The Neumann gap of an undecomino

· · A · ·
B C D E F
· G H · ·
I J K · ·

With ∂ψ/∂n = 0 on the boundary of these 11 unit squares, the continuum −∇² has λ₁ = 0. Bound λ₂. Does the Payne–Weinberger bound for convex regions survive?

Bounds are rounded outwards (lower ones down, upper ones up). Widths come from the printed bounds.

Let m be the mean of ψ on a square. Over adjacent pairs, Σ(m − m′)² ≤ ∫|∇ψ|², and the variance within the squares is at most ∫|∇ψ|²/π². Adding the variances between and within them gives 1/λ₂ ≤ 1/a + 1/π², where a is the gap of the squares' graph Laplacian.

Dropping GH and JK leaves a tree. Join every pair of squares by its path. By Cauchy–Schwarz, 11/a is at most the largest total length of the paths through one link.

link | smaller side | sizes | each side's summed distances to it | total length
CD | BCGIJ | 5, 6 | 7, 7 | 5×6 + 6×7 + 5×7 = 107
CG | GIJ | 3, 8 | 3, 14 | 3×8 + 8×3 + 3×14 = 90
GJ | IJ | 2, 9 | 1, 22 | 2×9 + 9×1 + 2×22 = 71
DE | EF | 2, 9 | 1, 16 | 2×9 + 9×1 + 2×16 = 59
DH | HK | 2, 9 | 1, 16 | 2×9 + 9×1 + 2×16 = 59
IJ | I | 1, 10 | 0, 31 | 10 + 31 = 41
EF | F | 1, 10 | 0, 25 | 10 + 25 = 35
HK | K | 1, 10 | 0, 25 | 10 + 25 = 35
BC | B | 1, 10 | 0, 19 | 10 + 19 = 29
AD | A | 1, 10 | 0, 18 | 10 + 18 = 28

So a ≥ 11/107 and λ₂ ≥ 0.101. The full Laplacian has the diagonal (1, 1, 3, 4, 2, 1, 3, 3, 1, 3, 2). With 0.29 taken off it, the pivots are 0.710, 0.710, 1.30, 1.53, 1.06, −0.235, 2.27, 3.13, 0.710, 0.842, 0.0042. Only F's is negative, so a > 0.29 and λ₂ ≥ 0.281. From above, try a bilinear ψ with these corner values:

  ·   ·   9   8   ·   ·
 −4  −3   4   9  19  23
 −4  −4  −2   6  19  23
−15 −11  −7  −6   ·   ·
−15 −13 −10  −9   ·   ·

Summed from A to K, ∫|∇ψ|² = (84 + 4 + 220 + 384 + 816 + 96 + 274 + 604 + 64 + 112 + 60)/6 = 453, ∫ψ² = (2058 + 508 + 160 + 840 + 6726 + 15924 + 1432 + 472 + 6592 + 3838 + 2334)/36 = 3407/3 and ∫ψ = 1. Without its mean, ψ gives λ₂ ≤ 0.399. On triangles of diameter h, Crouzeix–Raviart elements with Liu's correction, and conforming linear ones, give these lower and upper bounds:

h | edges | lower | upper | width/upper | time
1 | 76 | 0.313 | 0.401 | 22% | 7 ms
1/2 | 284 | 0.337 | 0.371 | 9.2% | 10 ms
1/4 | 1096 | 0.346 | 0.360 | 3.9% | 20 ms
1/8 | 4304 | 0.3505 | 0.3556 | 1.4% | 0.2 s (also bounding λ₃ to λ₆)

The farthest corners are 5 apart across and 3 in height. For a convex region, Payne and Weinberger would give λ₂ ≥ π²/34 = 0.290. Here it happens to hold, since λ₂ ≥ 0.3505.